Raising a lower bound one operator at a time: 7 electrons in 7 orbitals of the radical [C]1=NS1 with its C–S bond stretched to 2.00 Å

The radical CNS (SMILES [C]1=NS1), with its C–S bond stretched from 1.78 to 2.00 Å. Bond lengths in Å: C–N 1.26; N–S 1.70. We keep 7 electrons in 7 localized ROHF/def2-SVP orbitals of the doublet, and freeze the other 22. Filled in the mean field: 1 = σ(C–N–S), 2 = π(C–N–S), 3 = sp(C). Half filled: 4 = p(S). Empty: 5 = π*(C–N), 6 = σ*(C–S), 7 = σ*(N–S).

Let a_p and b_p remove an up and a down electron from orbital p, and E_pq = a_p†a_q + b_p†b_q. Then H = Σ h_pq E_pq + ½ Σ (pq|rs) (E_pq E_rs − δ_qr E_ps) is defined by these rounded integrals, with h_pq = h_qp and (pq|rs) = (qp|rs) = (rs|pq). Any others are set to zero. That can drop small repulsion integrals. With that and the rounding, this H is only a model of the active space. Energies are in millihartree.
h11 = −3354, h22 = −2914, h33 = −2725, h44 = −2230, h55 = −2606, h66 = −2573, h77 = −2371, h13 = 15, h16 = −10, h17 = −216, h24 = 139, h25 = 32, h36 = −89, h37 = 4, h45 = 13, h67 = 36
(11|11) = 609, (11|22) = 463, (11|33) = 312, (11|44) = 375, (11|55) = 417, (11|66) = 403, (11|77) = 526, (22|22) = 484, (22|33) = 349, (22|44) = 316, (22|55) = 466, (22|66) = 394, (22|77) = 419, (33|33) = 633, (33|44) = 237, (33|55) = 483, (33|66) = 508, (33|77) = 263, (44|44) = 443, (44|55) = 276, (44|66) = 297, (44|77) = 385, (55|55) = 539, (55|66) = 471, (55|77) = 370, (66|66) = 534, (66|77) = 346, (77|77) = 512
(12|12) = 31, (16|16) = 51, (17|17) = 127, (23|23) = 19, (24|24) = 53, (25|25) = 121, (27|27) = 16, (35|35) = 70, (36|36) = 76, (45|45) = 20, (47|47) = 20, (56|56) = 21, (67|67) = 22
(11|13) = −16, (11|16) = −62, (11|17) = 53, (11|24) = −16, (11|25) = −71, (11|36) = 32, (11|37) = −17, (11|45) = 23, (11|67) = −23, (22|16) = −16, (22|17) = 84, (22|24) = −63, (22|25) = −61, (22|36) = 12, (22|45) = 19, (22|67) = −30, (33|16) = 76, (33|17) = 26, (33|24) = −50, (33|25) = 106, (33|37) = 37, (33|45) = −49, (44|16) = −30, (44|17) = −52, (44|24) = 55, (44|25) = −17, (44|36) = 24, (44|67) = 16, (55|16) = 27, (55|17) = 84, (55|24) = −80, (55|25) = 13, (55|37) = 12, (55|45) = −13, (55|67) = −24, (66|16) = 59, (66|17) = 28, (66|24) = −40, (66|25) = 60, (66|36) = 15, (66|37) = 17, (66|45) = −28, (77|13) = −14, (77|16) = −66, (77|17) = 46, (77|25) = −84, (77|36) = 24, (77|37) = −19, (77|45) = 32, (77|67) = −24
(12|47) = −17, (12|57) = −12, (13|17) = −13, (13|25) = 13, (13|36) = 21, (14|47) = −12, (16|25) = 54, (16|37) = 12, (16|45) = −22, (17|24) = −59, (17|25) = −54, (17|45) = 17, (17|67) = −47, (23|35) = 35, (24|25) = 15, (24|67) = 20, (25|37) = 18, (25|45) = −48, (25|67) = 29, (34|35) = −16

E₀ is the lowest energy of this finite-basis H for 7 electrons with total spin 1/2. ⟨H⟩ is linear in the moments γ_pq = ⟨E_pq⟩ and Γ(pq|rs) = ⟨E_pq E_rs⟩ − δ_qr γ_ps, the spin-free one- and two-electron reduced density matrices (RDMs). As H is real, we can take the state to be real, with γ_pq = γ_qp and Γ(pq|rs) = Γ(rs|pq) = Γ(qp|sr). Minimizing ⟨H⟩ over all values of the moments that meet a chosen set of necessary conditions is a semidefinite program, and gives a lower bound (the variational 2-RDM method, or bootstrap).

Our operators are the excitations E_pq, the triplet excitations M_pq = √6 b_p†a_q, the singlet pairs S_pq = b_q a_p + b_p a_q, the triplet pairs T_pq = √6 a_q a_p, the hole pairs S† and T†, and c_p = √2 a_p and c†. The square roots only clear fractions. Averaging a state over all directions of its spin leaves γ and Γ unchanged, so we always do so, for trial states too. Then γ and Γ determine the averages of our operators' products. Normal ordering gives
⟨E_pq†E_rs⟩ = δ_pr γ_qs + Γ(qp|rs)
⟨M_pq†M_rs⟩ = 3δ_pr γ_qs − Γ(qp|rs) − 2Γ(qs|rp)
⟨S_pq†S_rs⟩ = Γ(pr|qs) + Γ(ps|qr)
⟨T_pq†T_rs⟩ = Γ(pr|qs) − Γ(ps|qr)
For holes, add 2δ_pq w_rs + 2δ_rs w_pq − δ_ps w_rq − δ_rq w_ps to each Γ(pq|rs), where w = δ − γ.

The N-representability conditions that we impose are:
- Sum rules, two for the number of electrons and one for the total spin: Σ γ_pp = 7, Σ_r Γ(pq|rr) = 6γ_pq and Σ Γ(pq|qp) = −12.
- Box bounds: 0 ≤ γ_pp ≤ 2, 0 ≤ Γ(pp|qq) ≤ 4, and any other γ is within ±1 and Γ within ±2.
- ⟨A†A⟩ ≥ 0 for each single operator A above.
- The square O†O has ⟨O†O⟩ ≥ 0 for every real combination O of the operators in a chosen basis, so that their moment matrix ⟨A†B⟩ is positive semidefinite. It has a block for each type of operator, and the constant 1 counts as type E. Complete blocks give the P (S, T), Q (S†, T†) and G (E, M) conditions.

This H is small enough to diagonalize, so we do that first. To make a trial state, we take the main kets of the exact lowest state, and optimize and round their amplitudes. This trial state, which we don't normalize, gives an upper bound. In its kets, pq creates the singlet pair a_p†b_q† + a_q†b_p†, pp creates a_p†b_p†, and a lone p creates a_p†.
ψ = 100|11 22 33 4⟩ − 12|11 33 55 4⟩ − 8|11 22 66 4⟩ − 7|11 22 55 4⟩ − 7|22 33 77 4⟩ − 6|11 33 55 2⟩ − 5|11 22 36 4⟩ − 5|11 22 37 4⟩ − 4|17 33 44 2⟩ + 3|11 25 33 4⟩ − 3|16 25 33 4⟩ + 3|17 25 33 4⟩ − 2|11 22 44 5⟩ − 2|11 25 37 4⟩ + 2|14 22 33 7⟩ + 2|16 22 33 5⟩ − 2|22 33 66 4⟩ − |16 22 37 4⟩ + |16 33 55 4⟩ − |17 22 33 5⟩ + |33 55 77 4⟩
Its energy is U ≈ −12357.186, and its correlation energy, counted from its first ket, is 66. The orbitals hold 1.98, 1.96, 1.97, 1.00, 0.06, 0.02 and 0.02 electrons, each rounded separately. By the gap we mean U minus the lower bound, and by a gain or loss a rise or fall of the lower bound. We also solve with complete blocks beforehand, and use that bound and E₀ to judge our progress and decide when to stop.

We start from the 137 operators that come nearest to annihilating ψ, and add 6 by a quick search that, after each solve, takes the candidate with the highest estimated gain per operator. That gives this basis:
Block E: all but the constant, E11, E22, E41, E42, E43, E51, E53, E54, E62, E63, E64, E72, E73 and E74
Block M: all but M41, M42, M43, M44, M51, M52, M53, M54, M61, M62, M63, M64, M71, M72, M73 and M74
Block S: all but S11, S12, S13, S14, S22, S23, S24 and S34
Block S†: all but S45†, S46†, S47†, S55†, S56†, S57†, S66†, S67† and S77†
Block T: all but T12, T13, T14, T23, T24 and T34
Block T†: all but T45†, T46†, T47†, T56†, T57† and T67†
Block c: c5, c6, c7
Block c†: c1†, c2†, c3†
The bound is then −12669.

At each step we look for single operators or small groups that would rule out the current minimizer, and shortlist them, mainly by cheap estimates that use ψ. We try each candidate by solving again, and keep the one that raises the bound most per operator. Those that we show or work through are picked afterwards: the winner, and a sample that favours large gains and violations. Choices are made before rounding, and ties or very near ties are broken arbitrarily. Gains, losses and computed bounds follow from the rounded gaps, so a very small gain or loss shows as zero. Moments, matrix entries, weights and other diagnostics are each rounded from unrounded values, so they can disagree in the last digits, or show as zero when small. Numbers are computed in floating point unless they are called proved. Proved bounds are rounded outwards, and the windows between them come from the printed numbers, as do percentages. By the minimizer we mean the optimal moments, taken near their analytic centre if they aren't unique.

In tables, O combines the new operators, and perhaps some already in the basis, so that its square has a negative average at the minimizer.

Steps 1 to 4, showing only what we keep:
step | gap | add | O | ⟨O†O⟩ | in ψ | gain
1 | 312 | 1 | E25 + 0.7 E33 + 0.6 E66 + 0.5 E52 − 1.7 | −0.54 | 0.37 | 83
2 | 228.5 | M44 | M17 + 0.7 M44 | −4.1 | 1.4 | 46.7
3 | 181.8 | S22 | S77 + 0.7 S22 | −4.0 | 1.9 | 35.5
4 | 146.3 | E42 | E17 − 0.5 E42 | −0.39 | 0.19 | 32.1

The dual solution is a certificate: it writes ⟨H⟩ as the bound plus nonnegative terms, such as weighted squares. A term's slack is its value in ψ, so the slacks add up to the gap and show where the bound, or ψ, falls short. In a tight certificate, an operator's square can therefore have a large weight only if the operator nearly annihilates ψ. A certificate's split into squares isn't unique, so squares that we quote in different places can come from different splits. If a square averages to −v at the minimizer, forcing it up to zero should raise the bound by about kv²/2, where k is its stiffness. A new operator often gains more than that, since it allows other squares too. One extra solve gives the stiffness of every square: 1/k = gᵀ(∇²Φ)⁻¹g, where g is the gradient of that average with respect to the independent moments, and Φ = −μ Σ log det is the interior-point solver's barrier, summed over the blocks and scalar inequalities, at the central path's point with μ = gap/200.

Step 5. The gap is 114.2. We try 26 candidates, and show 11.
Slack in each block or other part of the certificate, leaving out any that rounds to zero: E 68, M 11, S 23, S† 7, T 3, T† 2.
(a) The minimizer has Γ(25|45) = 0.67 (0.06 in ψ; coefficient −96 in ⟨H⟩, counting every term with this moment), Γ(22|44) = 1.70, Γ(24|42) = −0.79 and Γ(55|55) = 0.14. For O = S55 − 0.8 S24,
⟨O†O⟩ = 2Γ(55|55) + 0.64[Γ(22|44) + Γ(24|42)] − 3.2Γ(25|45) = 0.28 + 0.58 − 2.14 = −1.28, against 0.53 in ψ.
Adding S24 would give the enlarged matrix the lowest eigenvalue −1.0, whose eigenvector's square has stiffness 19, which suggests a gain of 10. It gains 23.6.
(b) The minimizer has γ44 = 0.93, γ55 = 0.23, Γ(25|52) = −0.10 and Γ(45|54) = 0.13. For O = E25 − 0.5 E54,
⟨O†O⟩ = [γ55 + Γ(25|52)] + 0.25[γ44 + Γ(45|54)] − Γ(25|45) = 0.13 + 0.27 − 0.67 = −0.27, against 0.24 in ψ.
Adding E54 would give eigenvalue −0.39 and stiffness 130, so we expect 10. It gains 34.5.
(c) The minimizer has γ55 = 0.23 (0.06 in ψ). For A = T25† and B = T45†,
⟨A†A⟩ = 6 − 3γ22 − 3γ55 + Γ(22|55) − Γ(25|52) = 0.005
⟨A†B⟩ = −3γ24 + Γ(24|55) − Γ(25|54) = −0.36, ⟨B†B⟩ = 6 − 3γ44 − 3γ55 + Γ(44|55) − Γ(45|54) = 2.63
So O = A + 0.1B has ⟨O†O⟩ = −0.041, against 0.039 in ψ.
Adding T45† would give eigenvalue −0.047 and stiffness 86, so we expect 0.1. It gains 0.6.
Gains from other candidates: E22 → 7.5; E63 → 5.3; M52 → 9.5; M54 → 11.3; S14 → 1.2; S45† → 4.1; S55† → 23.5; S77† → 5.2.
We keep E54, which moves an electron from p(S) to π*(C–N).

Step 6. The gap is 79.7. We try 29 candidates.
The off-diagonal moments that lower the minimizer's energy most, relative to ψ, are Γ(17|17) = −0.37 (−0.13 in ψ; coefficient 127 in ⟨H⟩), Γ(36|36) = −0.39 (−0.15 in ψ; coefficient 76 in ⟨H⟩) and Γ(16|16) = −0.33 (−0.04 in ψ; coefficient 51 in ⟨H⟩).
As a check, we then solve for each operator not yet in block E, with these gains: E11 → 10.4; E22 → 10.4; E41 → 1.6; E43 → 1.0; E51 → 0.0; E53 → 3.4; E62 → 0.0; E63 → 5.4; E64 → 0.1; E72 → 0.3; E73 → 4.2; E74 → 0.6.
And for each not yet in block M: M41 → 0.0; M42 → 0.2; M43 → 0.1; M51 → 0.0; M52 → 0.8; M53 → 0.3; M54 → 0.0; M61 → 1.1; M62 → 0.0; M63 → 2.5; M64 → 0.0; M71 → 3.2; M72 → 0.3; M73 → 0.1; M74 → 0.0.
And for each not yet in block S: S11 → 7.8; S12 → 0.0; S13 → 0.3; S14 → 1.0; S23 → 0.0; S24 → 4.6; S34 → 0.1.
And for each not yet in block S†: S45† → 2.3; S46† → 0.0; S47† → 1.0; S55† → 8.8; S56† → 0.0; S57† → 0.0; S66† → 10.0; S67† → 0.1; S77† → 5.6.
The best of these is also the best of our candidates. We keep E11, which counts the electrons in σ(C–N–S).

Step 7. The gap is 69.3. We try 29 candidates, and show 10.
(a) The minimizer has Γ(33|33) = 1.806 (1.96 in ψ), Γ(35|35) = −0.32 (−0.13 in ψ; coefficient 70 in ⟨H⟩), γ22 = 1.913, γ33 = 1.900, γ55 = 0.13, Γ(22|22) = 1.87, Γ(23|23) = −0.006, Γ(25|25) = −0.29 and Γ(55|55) = 0.10. For O = S33† + 0.7 S22† + 0.3 S55†,
⟨O†O⟩ = [4 − 4γ33 + 2Γ(33|33)] + 0.49[4 − 4γ22 + 2Γ(22|22)] + 0.09[4 − 4γ55 + 2Γ(55|55)] + 2.8Γ(23|23) + 1.2Γ(35|35) + 0.84Γ(25|25) = 0.01 + 0.04 + 0.33 − 0.02 − 0.38 − 0.24 = −0.26, against 0.11 in ψ.
Adding S55† would give eigenvalue −0.20 and stiffness 75, so we expect 1.5. It gains 6.6.
(b) The minimizer has Γ(34|53) = 0.086 (0.00 in ψ; coefficient −32 in ⟨H⟩), Γ(34|35) = 0.24 (0.02 in ψ; coefficient −32 in ⟨H⟩), γ44 = 0.96, γ45 = −0.086, γ55 = 0.125, Γ(34|43) = −0.94 and Γ(35|53) = −0.098. For O = E35 − 0.8 E34 + 0.3 E53,
⟨O†O⟩ = [γ55 + Γ(35|53)] + 0.64[γ44 + Γ(34|43)] + 0.09[γ33 + Γ(35|53)] − 1.6[γ45 + Γ(34|53)] + 0.6Γ(35|35) − 0.48Γ(34|35) = 0.027 + 0.013 + 0.162 + 0.000 − 0.192 − 0.115 = −0.105, against 0.11 in ψ.
Adding E53 would give eigenvalue −0.068 and stiffness 72, so we expect 0.2. It gains 3.9.
(c) The minimizer has Γ(36|36) = −0.36 (−0.15 in ψ; coefficient 76 in ⟨H⟩), γ66 = 0.09 and Γ(66|66) = 0.08. For O = S33† + 0.2 S66†,
⟨O†O⟩ = [4 − 4γ33 + 2Γ(33|33)] + 0.04[4 − 4γ66 + 2Γ(66|66)] + 0.8Γ(36|36) = 0.012 + 0.152 − 0.288 = −0.124, against 0.081 in ψ.
Adding S66† would give eigenvalue −0.20 and stiffness 92, so we expect 1.8. It gains 8.2.
Gains from other candidates: E41 → 0.7; E63 → 4.9; M63 → 2.5; S11 → 7.0; S45† → 2.4; S45†, S55† and S66† → 22.4; S67† → 0.1.
We keep S66†, which puts a singlet pair into σ*(C–S). To see why S33† and S66† go together, note that S33†|11 22 66 4⟩ = S66†|11 22 33 4⟩. These kets have amplitudes −8 and 100 in ψ, so they cancel in S33† + 0.08 S66†. Its square averages to 0.021 in ψ, against 0.044 for S33† alone. The new certificate has S66† in the square of S33† + 0.38 S11† − 0.22 S36† + 0.18 S66† + …, with weight 59, and its cross terms with S66† supply 42 of the coefficient 76 of Γ(36|36) in ⟨H⟩.

Step 8. The gap is 61.1. We try 29 candidates, and show 8.
Slack by part: E 32, M 6, S 14, S† 7, T† 2.
(a) The minimizer has Γ(35|35) = −0.35 (−0.13 in ψ; coefficient 70 in ⟨H⟩), Γ(33|33) = 1.87 (1.96 in ψ), Γ(22|22) = 1.86 (1.94 in ψ), γ22 = 1.914, γ33 = 1.915, γ55 = 0.13, Γ(23|23) = −0.013, Γ(25|25) = −0.29 and Γ(55|55) = 0.11. For O = S33† + 0.9 S22† + 0.3 S55†,
⟨O†O⟩ = [4 − 4γ33 + 2Γ(33|33)] + 0.81[4 − 4γ22 + 2Γ(22|22)] + 0.09[4 − 4γ55 + 2Γ(55|55)] + 3.6Γ(23|23) + 1.2Γ(35|35) + 1.08Γ(25|25) = 0.08 + 0.05 + 0.33 − 0.05 − 0.42 − 0.31 = −0.32, against 0.090 in ψ.
Adding S55† would give eigenvalue −0.22 and stiffness 360, so we expect 8.7. It gains 8.7.
(b) The minimizer has Γ(17|17) = −0.31 (−0.13 in ψ; coefficient 127 in ⟨H⟩), Γ(27|27) = −0.19 (0.00 in ψ; coefficient 16 in ⟨H⟩), Γ(11|11) = 1.91, Γ(12|12) = −0.01 and Γ(77|77) = 0.020. For O = S77 + 0.2 S11 + 0.1 S22,
⟨O†O⟩ = 2Γ(77|77) + 0.08Γ(11|11) + 0.02Γ(22|22) + 0.8Γ(17|17) + 0.4Γ(27|27) + 0.08Γ(12|12) = 0.040 + 0.153 + 0.037 − 0.248 − 0.076 − 0.001 = −0.095, against 0.11 in ψ.
Adding S11 would give eigenvalue −0.11 and stiffness 220, so we expect 1.3. It gains 4.3.
(c) The minimizer has γ55 = 0.13 (0.06 in ψ). For A = T25† and B = T45†,
⟨A†A⟩ = 6 − 3γ22 − 3γ55 + Γ(22|55) − Γ(25|52) = 0.000
⟨A†B⟩ = −3γ24 + Γ(24|55) − Γ(25|54) = −0.23, ⟨B†B⟩ = 6 − 3γ44 − 3γ55 + Γ(44|55) − Γ(45|54) = 2.91
So O = A + 0.1B has ⟨O†O⟩ = −0.017, against 0.039 in ψ.
Adding T45† would give eigenvalue −0.018 and stiffness 240, so we expect less than 0.1. It gains 0.3.
Gains from other candidates: E73 → 3.4; M51 → 0.0; M53 → 1.0; M53 and M72 → 1.0; S45† → 2.9.
We keep S55†, which puts a singlet pair into π*(C–N).

Step 9. The gap is 52.4. We try 29 candidates, and show 10.
(a) The minimizer has Γ(17|17) = −0.31 (−0.13 in ψ; coefficient 127 in ⟨H⟩), Γ(11|77) = 0.057 (0.02 in ψ), γ11 = 1.95, γ77 = 0.064 and Γ(17|71) = 0.02. For O = M17 − 0.2 M71,
⟨O†O⟩ = [3γ77 − 2Γ(11|77) − Γ(17|71)] + 0.04[3γ11 − 2Γ(11|77) − Γ(17|71)] + 1.2Γ(17|17) = 0.058 + 0.229 − 0.372 = −0.085, against 0.10 in ψ.
Adding M71 would give eigenvalue −0.13 and stiffness 29, so we expect 0.2. It gains 4.1.
(b) The minimizer has Γ(34|35) = 0.280 (0.02 in ψ; coefficient −32 in ⟨H⟩), γ33 = 1.917, γ44 = 0.98, γ55 = 0.09, Γ(33|33) = 1.892, Γ(44|55) = 0.11 and Γ(45|54) = −0.01. For O = S33† − 0.5 S45†,
⟨O†O⟩ = [4 − 4γ33 + 2Γ(33|33)] + 0.25[2 − γ44 − γ55 + Γ(44|55) + Γ(45|54)] − 2Γ(34|35) = 0.116 + 0.258 − 0.560 = −0.186, against 0.25 in ψ.
Adding S45† would give eigenvalue −0.27 and stiffness 34, so we expect 1.2. It gains 5.5.
(c) The minimizer has Γ(11|11) = 1.914 (1.97 in ψ), Γ(27|27) = −0.21 (0.00 in ψ; coefficient 16 in ⟨H⟩), γ11 = 1.948, γ22 = 1.925, Γ(12|12) = −0.016, Γ(22|22) = 1.90 and Γ(77|77) = 0.03. For O = S11† + 0.6 S22† + 0.2 S77†,
⟨O†O⟩ = [4 − 4γ11 + 2Γ(11|11)] + 0.36[4 − 4γ22 + 2Γ(22|22)] + 0.04[4 − 4γ77 + 2Γ(77|77)] + 2.4Γ(12|12) + 0.8Γ(17|17) + 0.48Γ(27|27) = 0.036 + 0.036 + 0.152 − 0.038 − 0.248 − 0.101 = −0.163, against 0.090 in ψ.
Adding S77† would give eigenvalue −0.14 and stiffness 81, so we expect 0.8. It gains 6.1.
Gains from other candidates: E43 → 2.4; E73 → 3.4; M53 and M72 → 0.5; M62 → 0.0; M63 → 0.4; S11 → 3.9; T47† and T57† → 0.0.
We keep S77†, which puts a singlet pair into σ*(N–S). Note that S11†|22 33 77 4⟩ = S77†|11 22 33 4⟩. These kets have amplitudes −7 and 100 in ψ, so they cancel in S11† + 0.07 S77†. Its square averages to 0.0020 in ψ, against 0.020 for S11† alone. The new certificate has S77† in the square of S11† + 0.33 S22† + 0.14 S77† − 0.12 S17† + …, with weight 72, and its cross terms with S77† supply 40 of the coefficient 127 of Γ(17|17) in ⟨H⟩.

Step 10. The gap is 46.3. We try 30 candidates, and show 9.
Terms with most slack, taking at most one from each block: the square of E25 + 0.73 E33 − 0.67 E17 − 1.88 + … with weight 140 has 9; the square of S45 − 0.81 S55 − 0.8 S66 − 0.53 S36 + … with weight 21 has 5; the square of M17 − 0.36 M33 − 0.32 M11 − 0.32 M77 + … with weight 35 has 3.6.
(a) The minimizer has Γ(34|35) = 0.272 (0.02 in ψ; coefficient −32 in ⟨H⟩), γ33 = 1.917, γ44 = 0.98, γ55 = 0.09, Γ(33|33) = 1.887, Γ(44|55) = 0.11 and Γ(45|54) = −0.02. For O = S33† − 0.5 S45†,
⟨O†O⟩ = [4 − 4γ33 + 2Γ(33|33)] + 0.25[2 − γ44 − γ55 + Γ(44|55) + Γ(45|54)] − 2Γ(34|35) = 0.106 + 0.255 − 0.544 = −0.183, against 0.25 in ψ.
Adding S45† would give eigenvalue −0.26 and stiffness 66, so we expect 2.2. It gains 5.3.
(b) The minimizer has Γ(27|27) = −0.125 (0.00 in ψ; coefficient 16 in ⟨H⟩), Γ(17|17) = −0.212 (−0.13 in ψ; coefficient 127 in ⟨H⟩), Γ(11|11) = 1.94, Γ(12|12) = 0.00, Γ(22|22) = 1.91 and Γ(77|77) = 0.014. For O = S77 + 0.1 S11 + 0.1 S22,
⟨O†O⟩ = 2Γ(77|77) + 0.02Γ(11|11) + 0.02Γ(22|22) + 0.4Γ(17|17) + 0.4Γ(27|27) + 0.04Γ(12|12) = 0.028 + 0.039 + 0.038 − 0.085 − 0.050 + 0.000 = −0.030, against 0.043 in ψ.
Adding S11 would give eigenvalue −0.047 and stiffness 120, so we expect 0.1. It gains 0.8.
Gains from other candidates: E73 → 3.2; M43 → 1.3; M51 → 0.0; M62 → 0.0; M63 → 0.5; S47† → 0.3; T12 and T34 → 0.0.
We keep S45†, which puts a singlet pair into p(S) and π*(C–N).

Step 11. The gap is 41.0. We try 28 candidates, and show 11.
Slack by part: E 24.2, M 5.3, S 2.7, S† 7.0, T† 1.8.
(a) The minimizer has Γ(25|37) = −0.24 (−0.08 in ψ; coefficient 36 in ⟨H⟩) and Γ(37|45) = −0.11 (0.00 in ψ; coefficient 0 in ⟨H⟩). For A = E45, B = E25, C = E73 and D = E42,
⟨A†A⟩ = γ55 + Γ(45|54) = 0.033
⟨A†B⟩ = Γ(25|54) = −0.0275, ⟨B†B⟩ = γ55 + Γ(25|52) = 0.087
⟨A†C⟩ = Γ(37|45) = −0.107, ⟨B†C⟩ = Γ(25|37) = −0.243, ⟨C†C⟩ = γ33 + Γ(37|73) = 1.93
⟨A†D⟩ = γ25 + Γ(24|45) = −0.079, ⟨B†D⟩ = Γ(24|25) = −0.046, ⟨C†D⟩ = Γ(24|73) = 0.00, ⟨D†D⟩ = γ22 + Γ(24|42) = 1.06
So O = A + 0.7B + 0.14C + 0.1D has ⟨O†O⟩ = −0.014, against 0.080 in ψ.
Adding E73 would give eigenvalue −0.051 and stiffness 830, so we expect 1.1. It gains 2.9.
(b) The minimizer has Γ(27|27) = −0.122 (0.00 in ψ; coefficient 16 in ⟨H⟩), Γ(17|17) = −0.211 (−0.13 in ψ; coefficient 127 in ⟨H⟩), Γ(11|11) = 1.94, Γ(12|12) = 0.00, Γ(22|22) = 1.91 and Γ(77|77) = 0.016. For O = S77 + 0.1 S11 + 0.1 S22,
⟨O†O⟩ = 2Γ(77|77) + 0.02Γ(11|11) + 0.02Γ(22|22) + 0.4Γ(17|17) + 0.4Γ(27|27) + 0.04Γ(12|12) = 0.032 + 0.039 + 0.038 − 0.084 − 0.049 + 0.000 = −0.024, against 0.043 in ψ.
Adding S11 would give eigenvalue −0.045 and stiffness 470, so we expect 0.5. It gains 0.6.
Gains from other candidates: M63 → 0.5; M63 and M71 → 1.9; M71 → 1.4; M72 → 0.0; S13 → 0.1; S24 → 1.5; S47† → 0.2; S67† → 0.1; T45† → 0.3.
We keep E73, which moves an electron from sp(C) to σ*(N–S).

Step 12. The gap is 38.1. We try 28 candidates, and show 12.
(a) The minimizer has Γ(25|45) = 0.12 (0.06 in ψ; coefficient −96 in ⟨H⟩) and Γ(35|35) = −0.21 (−0.13 in ψ; coefficient 70 in ⟨H⟩). For A = S55, B = S24, C = S22 and D = S33,
⟨A†A⟩ = 2Γ(55|55) = 0.115
⟨A†B⟩ = 2Γ(25|45) = 0.247, ⟨B†B⟩ = Γ(22|44) + Γ(24|42) = 0.99
⟨A†C⟩ = 2Γ(25|25) = −0.50, ⟨B†C⟩ = 2Γ(22|24) = 0.18, ⟨C†C⟩ = 2Γ(22|22) = 3.80
⟨A†D⟩ = 2Γ(35|35) = −0.41, ⟨B†D⟩ = 2Γ(23|43) = −0.04, ⟨C†D⟩ = 2Γ(23|23) = 0.03, ⟨D†D⟩ = 2Γ(33|33) = 3.82
So O = A − 0.3B + 0.1C + 0.1D has ⟨O†O⟩ = −0.058, against 0.043 in ψ.
Adding S24 would give eigenvalue −0.077 and stiffness 110, so we expect 0.3. It gains 1.8.
(b) The minimizer has Γ(14|47) = 0.19 (0.04 in ψ; coefficient −24 in ⟨H⟩), Γ(47|74) = −0.050 (−0.01 in ψ; coefficient 20 in ⟨H⟩), Γ(11|44) = 1.94, Γ(14|41) = −0.97, Γ(17|44) = 0.02 and Γ(44|77) = 0.055. For O = S47 − 0.2 S14,
⟨O†O⟩ = [Γ(44|77) + Γ(47|74)] + 0.04[Γ(11|44) + Γ(14|41)] − 0.4[Γ(14|47) + Γ(17|44)] = 0.005 + 0.039 − 0.084 = −0.040, against 0.044 in ψ.
Adding S14 would give eigenvalue −0.054 and stiffness 3.1, so we expect less than 0.1. It gains 0.8.
(c) The minimizer has Γ(11|22) = 3.78 (3.88 in ψ) and Γ(17|24) = 0.18 (0.08 in ψ; coefficient −118 in ⟨H⟩). For A = S12† and B = S47†,
⟨A†A⟩ = 2 − γ11 − γ22 + Γ(11|22) + Γ(12|21) = 0.006
⟨A†B⟩ = Γ(14|27) + Γ(17|24) = 0.179, ⟨B†B⟩ = 2 − γ44 − γ77 + Γ(44|77) + Γ(47|74) = 0.96
So O = A − 0.2B has ⟨O†O⟩ = −0.027, against 0.030 in ψ.
Adding S47† would give eigenvalue −0.053 and stiffness 0.69, so we expect less than 0.1. It gains 0.2.
Gains from other candidates: E63 → 0.4; E72 → 0.0; M63 → 0.5; M73 → 0.5; S11 → 0.6; S12, S14 and S34 → 0.9; S67† → 0.2; T45† → 0.3; T46† → 0.0.
We keep S24, which takes a singlet pair from π(C–N–S) and p(S).

Step 13. The gap is 36.3. We try 26 candidates, and show 11.
(a) The minimizer has Γ(14|47) = 0.20 (0.04 in ψ; coefficient −24 in ⟨H⟩), Γ(47|74) = −0.048 (−0.013 in ψ; coefficient 20 in ⟨H⟩), Γ(11|44) = 1.93, Γ(14|41) = −0.97, Γ(17|44) = 0.02 and Γ(44|77) = 0.053. For O = S47 − 0.2 S14,
⟨O†O⟩ = [Γ(44|77) + Γ(47|74)] + 0.04[Γ(11|44) + Γ(14|41)] − 0.4[Γ(14|47) + Γ(17|44)] = 0.005 + 0.038 − 0.088 = −0.045, against 0.044 in ψ.
Adding S14 would give eigenvalue −0.058 and stiffness 2.6, so we expect less than 0.1. It gains 0.8.
(b) The minimizer has Γ(14|47) = 0.20 (0.04 in ψ; coefficient −24 in ⟨H⟩) and Γ(11|77) = 0.047 (0.020 in ψ). For A = M17, B = M44 and C = M71,
⟨A†A⟩ = 3γ77 − 2Γ(11|77) − Γ(17|71) = 0.078
⟨A†B⟩ = −2Γ(14|47) − Γ(17|44) = −0.41, ⟨B†B⟩ = 3γ44 − 3Γ(44|44) = 2.92
⟨A†C⟩ = −3Γ(17|17) = 0.62, ⟨B†C⟩ = −2Γ(14|47) − Γ(17|44) = −0.41, ⟨C†C⟩ = 3γ11 − 2Γ(11|77) − Γ(17|71) = 5.77
So O = A + 0.1B − 0.1C has ⟨O†O⟩ = −0.033, against 0.027 in ψ.
Adding M71 would give eigenvalue −0.051 and stiffness 30, so we expect less than 0.1. It gains 1.3.
Gains from other candidates: E41 → 1.1; E63 → 0.5; M63 and M71 → 1.7; S11 → 0.7; S34 → 0.1; S47† → 0.2; S67† → 0.3; T45† → 0.3; T67† → 0.0.
We keep M71, which moves an electron from σ(C–N–S) to σ*(N–S) and flips its spin. Note that M17|22 33 77 4⟩ = −M71|11 22 33 4⟩. These kets have amplitudes −7 and 100 in ψ, so they cancel in M17 − 0.07 M71. Its square averages to 0.0025 in ψ, against 0.030 for M17 alone. The new certificate has M71 in the square of M17 + 0.27 M67 + 0.2 M13 − 0.09 M71 + …, with weight 44, and its cross terms with M71 supply 24 of the coefficient 127 of Γ(17|17) in ⟨H⟩.

Step 14. The gap is 35.0. We try 29 candidates, and show 11.
(a) The minimizer has Γ(14|27) = 0.12 (−0.04 in ψ; coefficient 0 in ⟨H⟩) and Γ(11|77) = 0.043 (0.020 in ψ). For A = M17, B = M42, C = M44 and D = M71,
⟨A†A⟩ = 3γ77 − 2Γ(11|77) − Γ(17|71) = 0.089
⟨A†B⟩ = −2Γ(14|27) − Γ(17|24) = −0.42, ⟨B†B⟩ = 3γ22 − 2Γ(22|44) − Γ(24|42) = 2.92
⟨A†C⟩ = −2Γ(14|47) − Γ(17|44) = −0.35, ⟨B†C⟩ = 3γ24 − 3Γ(24|44) = 0.11, ⟨C†C⟩ = 3γ44 − 3Γ(44|44) = 2.91
⟨A†D⟩ = −3Γ(17|17) = 0.55, ⟨B†D⟩ = −2Γ(12|47) − Γ(17|42) = −0.02, ⟨C†D⟩ = −2Γ(14|47) − Γ(17|44) = −0.35, ⟨D†D⟩ = 3γ11 − 2Γ(11|77) − Γ(17|71) = 5.78
So O = A + 0.1B + 0.1C − 0.1D has ⟨O†O⟩ = −0.049, against 0.057 in ψ.
Adding M42 would give eigenvalue −0.081 and stiffness 29, so we expect 0.1. It gains 0.7.
(b) The minimizer has Γ(14|47) = 0.164 (0.04 in ψ; coefficient −24 in ⟨H⟩), Γ(47|74) = −0.045 (−0.013 in ψ; coefficient 20 in ⟨H⟩), Γ(12|47) = 0.022 (0.002 in ψ; coefficient −34 in ⟨H⟩), γ11 = 1.95, γ17 = 0.012, γ77 = 0.059, Γ(12|21) = −1.90, Γ(12|41) = −0.09 and Γ(14|41) = −0.97. For O = E47 − 0.4 E21 − 0.2 E41,
⟨O†O⟩ = [γ77 + Γ(47|74)] + 0.16[γ11 + Γ(12|21)] + 0.04[γ11 + Γ(14|41)] − 0.8Γ(12|47) − 0.4[γ17 + Γ(14|47)] + 0.16Γ(12|41) = 0.014 + 0.008 + 0.039 − 0.018 − 0.070 − 0.014 = −0.041, against 0.044 in ψ.
Adding E41 would give eigenvalue −0.052 and stiffness 68, so we expect 0.1. It gains 1.0.
Gains from other candidates: E63 → 0.5; M41 → 0.2; M54 → 0.2; M72 → 0.2; S11 → 0.7; S14 → 0.6; S34 → 0.2; S47† → 0.6; T12, T14 and T34 → 0.0.
We keep E41, which moves an electron from σ(C–N–S) to p(S).

Steps 15 to 19, showing only what we keep:
step | gap | add | O | ⟨O†O⟩ | in ψ | gain
15 | 34.0 | M42 | M17 + 0.4 M22 + 0.1 M42 + 0.1 M44 − 0.1 M71 | −0.024 | 0.065 | 0.7
16 | 33.3 | S11 | S66 + 0.6 S77 + 0.1 S11 + 0.1 S33 | −0.031 | 0.010 | 0.6
17 | 32.7 | M73 | M33 − M77 − 0.9 M55 − 0.8 M11 − 0.2 M73 | −0.053 | 0.14 | 0.5
18 | 32.2 | E63 | E36 + 0.5 E44 − 0.4 E55 − 0.2 E33 + 0.14 E63 | −0.012 | 0.023 | 0.5
19 | 31.7 | M63 | M17 + 0.5 M36 − 0.1 M63 − 0.1 M71 + 0.05 M44 | −0.021 | 0.025 | 0.5

At step 17 we also tried adding many operators at once and pruning them, but got no better small group. With 19 operators added, the bound is −12388.4 and the gap is 31.2. We stop here, because little is left to gain in this way.

To judge what completing one block would gain, we can add up kv²/2 over the negative eigenvectors that it would have at the last minimizer:
block | lowest eigenvalue | Σ kv²/2 | gain
E | −0.059 | 0.1 | 0.7
M | −0.10 | 0.2 | 1.4
S | −0.064 | 0.1 | 0.6
S† | −0.057 | 0.1 | 0.8
T | −0.036 | <0.1 | 0.1
T† | −0.010 | <0.1 | 0.2
Completing every block, which gives all of P, Q and G, would leave a gap of 27.80. Adding the T1 and T2 conditions as well, ⟨O†O + OO†⟩ ≥ 0 for every cubic O, would leave 7.26.

The sum-of-squares certificate for the conditions that we chose, rounded to rational numbers and verified in exact arithmetic, proves E₀ ≥ −12388.4. These are some of its main squares:
weight | operator | slack
323 | E17 − 0.35 E44 − 0.15 E24 + 0.74 + … | 4.2
216 | E25 + 0.55 E33 + 0.49 E66 − 1.34 + … | 4.2
131 | E11 + 0.86 E77 + 0.33 E44 − 2.33 + … | 1.6
123 | E16 + 0.35 E66 + 0.26 E33 − 0.38 + … | 2.8
100 | S33† + 0.17 S25† + 0.12 S66† + 0.12 S55† + … | 1.7
47 | S55 − 0.18 S45 − 0.17 S24 + 0.13 S25 + … | 0.8
Since E17 puts an electron into the nearly full σ(C–N–S), it nearly annihilates ψ, and its square averages to only 0.023 there.

With the trial state, we have proved −12388.4 ≤ E₀ ≤ −12357.1, a window of 31.3, or 47% of ψ's correlation energy. Our earlier diagonalization gave E₀ ≈ −12361.1, so the lower bound is off by 27.3 and the upper by 4.0.